Extended Bose–Hubbard model on the face-centred cubic lattice at filling 1/2

Each site of the infinite face-centred cubic lattice holds any number of bosons, n = b†b. A site has 12 neighbours.
H = −Σ_⟨ij⟩ K_ij + 4 Σ_⟨ij⟩ n_i n_j + Σ u_i, with K_ij = b_i†b_j + h.c. and u = 30n(n − 1).
Bound e, the lowest energy per site at mean density ⟨n⟩ = 1/2.

Bounds and percentage ranges are rounded outwards (lower ends down, upper ends up). Gaps and other percentages come from the printed numbers.

Anderson's bound writes H as a sum of overlapping cluster Hamiltonians h, each at least its lowest level. Single bonds need no chemical potential here. Each h conserves N = Σ n, so small N can be diagonalized (levels at or near the minimum are rounded down, to certified floors). For the tail of large N, h is bounded by a sum of one-site floors, since ±K_ij ≤ n_i + n_j, and n_i n_j ≥ 0.
A bond has h = −K₁₂ + 4n₁n₂ + (1/12)(u₁ + u₂). On |1, 1⟩, |2, 0⟩ (symmetrized) it is [4, −2; −2, 5]. For N = 0…2 the lowest levels are 0, −1.0001, 2.438. For whole n the floor is 2.5n² − 3.5n ≥ 3n − 4 on each end, so h ≥ 3N − 8, which is at least 1 from N = 3 on. So e ≥ 6 × (−1.0001) ≥ −6.001.

For the star of bonds around a site, let h be 0.3u − 10.71n at the centre, plus the mean of 0.7u − 10.72n − 6K + 24n n_centre over its 12 neighbours. For N = 0…5 the lowest levels are 0, −11.007, −11.0267, −10.659, −10.192, −9.753, and none is below −11.006 from there to N = 24. For whole n the floor is 9n² − 25.71n ≥ 3n − 21.42 on the centre and 1.75n² − (943/300)n ≥ 3n − 793/150 on each of 12 tips, so h ≥ 3N − 84.86, which is at least −9.86 from N = 25 on. The stars add up to H with u replaced by u − 21.43n, so e ≥ 10.715 − 11.0267 ≥ −0.312.

Trial states bound e from above. The best Gutzwiller product of one-site states that was found has probabilities P(0), P(1), … ≈ 0.510, 0.480, 0.010, <0.001, … with |⟨b⟩| = 0.59. From its unrounded amplitudes, on-site energy 0.606, neighbours' interaction 6 and hopping −4.23 give e ≤ 2.376. Products of clusters of 2 sites, holding 1/12 of the bonds, give 2.329. Those of 3 sites, holding 1/6 of the bonds, give 2.285. Those of 4 sites, holding 1/4 of the bonds, give 2.242.

In the table, a cluster's bonds first have equal weights within a class, each with its share of its ends. Then each u, n, K_ij and n_i n_j gets its own weight. The chemical potential is optimized for every entry. Sectors up to the listed N are certified one by one, on symmetric states, which hold the lowest level by Perron–Frobenius. A 4-clique is four mutually bonded sites, and also counts as two triangles on one bond. Gaps from the reweighted bounds to 2.242 are relative to T = 4.21, the size of the hopping energy in the cluster product.
clusters | sites | N ≤ | states in the largest sector | e ≥ (equal) | e ≥ (reweighted) | gap | seconds
bonds | 2 | 24 | 13 | −6.001 | −6.001 | 196% | 0.06
triangles | 3 | 5 | 5 | −0.899 | −0.899 | 75% | 0.02
4-cliques | 4 | 6 | 9 | −0.762 | −0.762 | 71% | 0.03
two triangles on one bond | 4, 4, 4 | 8 | 55 | −0.967 | −0.762 | 71% | 0.4
stars | 13 | 27 | 12972 | −0.300 | −0.292 | 60% | 7

For the stars, leaving the weights of n or of u unoptimized gives −0.292 or −0.300. With all weights free, also making equivalent sites agree on every P(n) up to n = 4 adds nothing visible. At the reweighted optimum (−0.292) the 13-site cluster has N = 1 and 12 with weights 0.50 and 0.50 (other N have weight under 0.01), and P(n) ≈ 0.501, 0.499, <0.001, … on a site of degree 12, against 0.510, 0.480, 0.010, <0.001, … in the cluster product. Thus −0.292 ≤ e ≤ 2.242, and the Gutzwiller bound is too high by 3.1% to 64% of T.

With the hopping scaled by s, using reweighted 4-cliques:
s | e ≥ | Gutzwiller e ≤ | its largest |⟨b⟩|
1/4 | 2.937 | 4.001 | <0.01
1/2 | 1.773 | 4.001 | <0.01
3/4 | 0.533 | 3.398 | 0.57
5/4 | −2.097 | 1.286 | 0.61
3/2 | −3.463 | 0.137 | 0.63
2 | −6.258 | −2.300 | 0.65
As e is concave in s, the true hopping energy at s = 1 is at least (−6.258 − 2.242)/1 = −8.5 and at most (2.242 − 2.937)/0.75 < −0.926.